The order of the low levels of two electrons on charges 3/2, 1, 1, 1 and 1 (centred tetrahedron, R = 2 bohr)

Two electrons move in the continuum around fixed point charges: X(2), X(3), X(4) and X(5) form a regular tetrahedron, at a distance R from X(1) at its centre, where R = 2. In atomic units Ĥ = h₁ + h₂ + 1/r₁₂, with h = −∇²/2 − (3/2)/r_X(1) − 1/r_X(2) − 1/r_X(3) − 1/r_X(4) − 1/r_X(5). Energies omit the Coulomb energy among the centres, 4·(3/2)/2 + 6·1/3.266 ≈ 4.837. The point group is Td, with X(1) at (0, 0, 0) and X(2) at (1.15, 1.15, 1.15) and the others placed by symmetry. Levels are numbered 1¹A₁, 2¹A₁, … in each sector. How much of their order can be proved?

Bounds are rounded outwards (lower ones down, upper ones up). Gaps come from the printed numbers.

The states of h below −0.75 are counted by the eigenvalues above 1 of its Birman–Schwinger kernel. Expanding that in 1425 Sturmians, with a bound on the rest, shows that eigenvalue number 27 is at most 0.964, so there are only 26: 4×a₁ + 5×t₂ + 2×e + t₁. Gaussian orbitals |i⟩ approximate those, and 2×t₂ + 2×a₁ + e more allow for correlation. Bounds on their residuals prove h ≥ Σ eᵢ|i⟩⟨i| − 0.75(1 − P), where P projects on all 36. These are the main ones used below, with their radius about the centre of charge, their mean inverse distance from each kind of centre (which shows where they sit) and their e:

orbital | √⟨r²⟩ | ⟨1/r_X(1)⟩ | ⟨1/r_X(2)⟩ | e
1a₁ | 1.11 | 1.51 | 0.51 | −3.1257
1t₂ | 2.06 | 0.59 | 0.54 | −2.1079
2a₁ | 2.33 | 0.80 | 0.50 | −1.8620
2t₂ | 2.53 | 0.48 | 0.44 | −1.4529
1e | 2.8 | 0.42 | 0.37 | −1.3093
3t₂ | 3.7 | 0.39 | 0.31 | −1.1141
3a₁ | 3.7 | 0.34 | 0.36 | −1.0731

Without repulsion a configuration has its bare energy, the sum of its e. A state with an electron outside P is only known to lie above −3.1257 − 0.75 = −3.8757, a ceiling on every bound from these orbitals. Bazley's projection restores part of the repulsion: by Cauchy–Schwarz, 1/r₁₂ is at least the operator that is (Q r₁₂ Q)⁻¹ on a set Q of configurations and 0 elsewhere, so that replacement lowers every level. Here Q holds all 1296 products, and the true Ĥ in the same space gives upper bounds (31 s). Each gap is relative to the level's distance below the one-electron ion at −3.126.

level | leading configuration (uncertified) | its bare energy | lower | upper | gap
1¹A₁ | (1a₁)² 92% | −3.1257 − 3.1257 = −6.2514 | −5.461 | −5.420 | 1.8%
1³T₂ | 1a₁ 1t₂ 98% | −3.1257 − 2.1079 = −5.2336 | −4.774 | −4.766 | 0.49%
1¹T₂ | 1a₁ 1t₂ 94% | −3.1257 − 2.1079 = −5.2336 | −4.692 | −4.673 | 1.2%
1³A₁ | 1a₁ 2a₁ 98% | −3.1257 − 1.8620 = −4.9877 | −4.550 | −4.542 | 0.56%
2¹A₁ | 1a₁ 2a₁ 83% | −3.1257 − 1.8620 = −4.9877 | −4.411 | −4.362 | 4.0%
2³T₂ | 1a₁ 2t₂ 95% | −3.1257 − 1.4529 = −4.5786 | −4.173 | −4.161 | 1.2%
2¹T₂ | 1a₁ 2t₂ 89% | −3.1257 − 1.4529 = −4.5786 | −4.161 | −4.146 | 1.5%
1¹E | 1a₁ 1e 91% | −3.1257 − 1.3093 = −4.4350 | −4.066 | −4.057 | 0.97%
1³E | 1a₁ 1e 95% | −3.1257 − 1.3093 = −4.4350 | −4.066 | −4.056 | 1.1%
3³T₂ | 1a₁ 3t₂ 95% | −3.1257 − 1.1141 = −4.2398 | −3.935 | −3.913 | 2.8%
3¹T₂ | 1a₁ 3t₂ 81% | −3.1257 − 1.1141 = −4.2398 | −3.914 | −3.877 | 4.9%
2³A₁ | 1a₁ 3a₁ 92% | −3.1257 − 1.0731 = −4.1988 | −3.908 | −3.890 | 2.4%
3¹A₁ | 1a₁ 3a₁ 91% | −3.1257 − 1.0731 = −4.1988 | −3.901 | −3.878 | 3.1%

The same calculation puts every other level at −3.876 or above, so exactly 3·1 + 1·2 + 5·3 + 1·6 + 3·9 = 53 states lie lower, counting each level's spin and spatial degeneracy. The proved order is 1¹A₁ < 1³T₂ < 1¹T₂ < 1³A₁ < 2¹A₁ < {2³T₂, 2¹T₂} < {1¹E, 1³E} < {3³T₂, 3¹T₂, 2³A₁, 3¹A₁}, with chains of overlapping enclosures in braces. Within braces, 3³T₂ lies below 2³A₁ and 3¹A₁.

Separate Temple–Lehmann bounds with correlated Gaussians narrow 1¹A₁ to [−5.425605, −5.425488], 1³T₂ to [−4.767593, −4.767480] and 1¹T₂ to [−4.676609, −4.676445].

Where one configuration makes up at least half of both a triplet and a singlet of the same symmetry, the best of these enclosures test Hund's rule. The means are those of the pure configuration in each spin:

configuration | levels | ⟨r₁₂⟩ | ⟨1/r₁₂⟩ | singlet − triplet | lower level
1a₁ 1t₂ | 1³T₂, 1¹T₂ | 2.35, 2.02 | 0.488, 0.625 | [0.090871, 0.091148] | triplet
1a₁ 2a₁ | 1³A₁, 2¹A₁ | 2.45, 2.31 | 0.463, 0.672 | [0.131, 0.188] | triplet
1a₁ 2t₂ | 2³T₂, 2¹T₂ | 2.62, 2.56 | 0.441, 0.487 | [0.000, 0.027] | undecided
1a₁ 1e | 1³E, 1¹E | 2.85, 2.84 | 0.402, 0.423 | [−0.010, 0.009] | undecided
1a₁ 3t₂ | 3³T₂, 3¹T₂ | 3.62, 3.58 | 0.340, 0.389 | [−0.001, 0.058] | undecided
1a₁ 3a₁ | 2³A₁, 3¹A₁ | 3.63, 3.63 | 0.321, 0.333 | [−0.011, 0.030] | undecided